Barta's bound for the XXZ model on a 19-site fragment of the simple cubic lattice

For 19 spins 1/2, H = Σ (SᵢˣSⱼˣ + SᵢʸSⱼʸ + 0.5 SᵢᶻSⱼᶻ) over 34 bonds: 1–6, 2–3, 2–5, 2–11, 3–4, 3–6, 3–12, 4–7, 4–13, 5–6, 5–8, 5–14, 6–7, 6–9, 6–15, 7–10, 7–16, 8–9, 8–17, 9–10, 9–18, 10–19, 11–12, 11–14, 12–13, 12–15, 13–16, 14–15, 14–17, 15–16, 15–18, 16–19, 17–18, 18–19. Bound the lowest energy E with total Sᶻ = 1/2, and the step from E to the lowest energy with Sᶻ = 3/2.

Bounds are rounded outwards (lower ones down, upper ones up) unless marked “about”, and the stars' minima are rounded down. Errors and the step's range come from the printed bounds.

Rotating the sublattice {2,4,6,8,10,12,14,16,18} by π about z (Marshall) makes every exchange element −1/2, so E ≥ min Hψ/ψ for any ψ > 0 on the 92,378 configurations with 9 spins down. If a counts antiparallel bonds, ψ = 1 has Hψ/ψ = 4.25 − 0.75a. As a is at most 34 and averages 34×2×9×10/(19×18) = 340/19, −21.25 ≤ E ≤ −9.171.

Take ψ = tᵃ with t = 1.2. Exchanging an antiparallel bond's spins adds −½t^(the change in a) to the diagonal energy. The worst configuration at 13 of the 26 values of a:
a | configurations | down spins of the worst | Hψ/ψ
34 | 1 | {2,4,6,8,10,12,14,16,18} | −4.25 − ½(4t⁻⁴ + 17t⁻⁵ + 4t⁻⁶ + 4t⁻⁷ + 4t⁻⁸ + t⁻⁹) ≥ −10.421
31 | 4 | {1,3,5,7,9,11,13,15,17} | −3.5 − ½(4t⁻³ + 5t⁻⁴ + 13t⁻⁵ + 2t⁻⁶ + 2t⁻⁷ + 4t⁻⁸ + t⁻⁹) ≥ −9.652
29 | 26 | {1,2,4,8,10,12,14,16,18} | −3 − ½(t⁵ + 8t⁻³ + 8t⁻⁴ + 12t⁻⁵) ≥ −10.900
27 | 112 | {3,5,6,7,11,13,15,17,19} | −2.5 − ½(t⁶ + t³ + 2t⁻¹ + 2t⁻² + 7t⁻³ + 5t⁻⁴ + 9t⁻⁵) ≥ −11.425
25 | 568 | {2,4,8,10,12,14,15,16,18} | −2 − ½(t⁹ + 4t⁻² + 16t⁻³ + 4t⁻⁴) ≥ −11.563
23 | 2144 | {3,5,6,7,9,11,13,16,17} | −1.5 − ½(t⁵ + 3t³ + t + 1 + 4t⁻¹ + 3t⁻² + 8t⁻³ + 2t⁻⁴) ≥ −11.942
21 | 6612 | {3,6,7,9,11,13,14,16,17} | −1 − ½(t³ + 2t² + 6t + 3 + 6t⁻¹ + 2t⁻² + t⁻³) ≥ −11.888
19 | 12,412 | {2,3,7,8,10,12,15,16,17} | −0.5 − ½(2t² + 15t + 2) ≥ −11.940
17 | 13,284 | {3,5,6,9,10,12,13,14,15} | −½(t⁴ + 5t³ + 2t² + 8t + 1) ≥ −12.097
15 | 8168 | {5,6,7,9,10,11,14,15,16} | 0.5 − ½(t⁶ + 2t⁵ + 4t³ + 2t² + 5t + 1) ≥ −11.878
13 | 2432 | {2…7,14,15,16} | 1 − ½(t⁶ + 3t⁵ + t⁴ + 4t³ + 2t² + 2t) ≥ −11.359
11 | 444 | {1,11…18} | 1.5 − ½(t⁷ + 2t⁶ + 5t⁴ + t³ + 2t) ≥ −10.526
9 | 45 | {11…19} | 2 − ½(t⁹ + 4t⁶ + 4t⁴) ≥ −10.700
The other values of a give at least −12.029, so E ≥ −12.097.

For comparison, a star of d bonds with Sᶻ = m has its lowest level at −Δ/4 − ½√((d+1)²/4 + (Δ² − 1)m²) if |m| ≤ (d − 1)/2, where Δ = 0.5 is the zz coupling. Its polarized states, at Δd/4, lie higher. H is the sum of the stars of 3, 4 and 6 bonds around {2,4,6,8,10,12,14,16,18}, with the minima −0.125 − 4/4, −0.125 − ½√(2.5² − 0.75×0.5²) and −0.125 − ½√(3.5² − 0.75×0.5²), so E ≥ −4×1.125 − 4×1.357 − 1.862 = −11.79.

The eigenvector certifies −10.51401 ≤ E ≤ −10.51400. Barta's and Rayleigh's bounds, each optimized, with parameters counted after symmetry and errors relative to that upper end:
  tᵃ (1 parameter, 0.3 s): −12.034 (14%) and −10.297 (2.1%)
  a factor per bond and site (14 parameters, 0.7 s): −11.604 (10%) and −10.369 (1.4%)
  + pairs at distance 2 (28 parameters, 0.8 s): −11.260 (7.1%) and −10.471 (0.41%)
  + all pairs (36 parameters, 2 s): −11.060 (5.2%) and −10.490 (0.23%)
Rayleigh's best t is about 1.205, and at its unrounded value Barta's bound is about −12.2.

With 8 spins down, such functions give [−10.687, −10.182]. So by them alone the step lies between −10.687 + 10.49 = −0.197 and −10.182 + 11.06 = 0.878, which doesn't even show its sign. That sector's eigenvector certifies [−10.19930, −10.19929], and the two eigenvectors narrow the difference to [0.3147, 0.31472].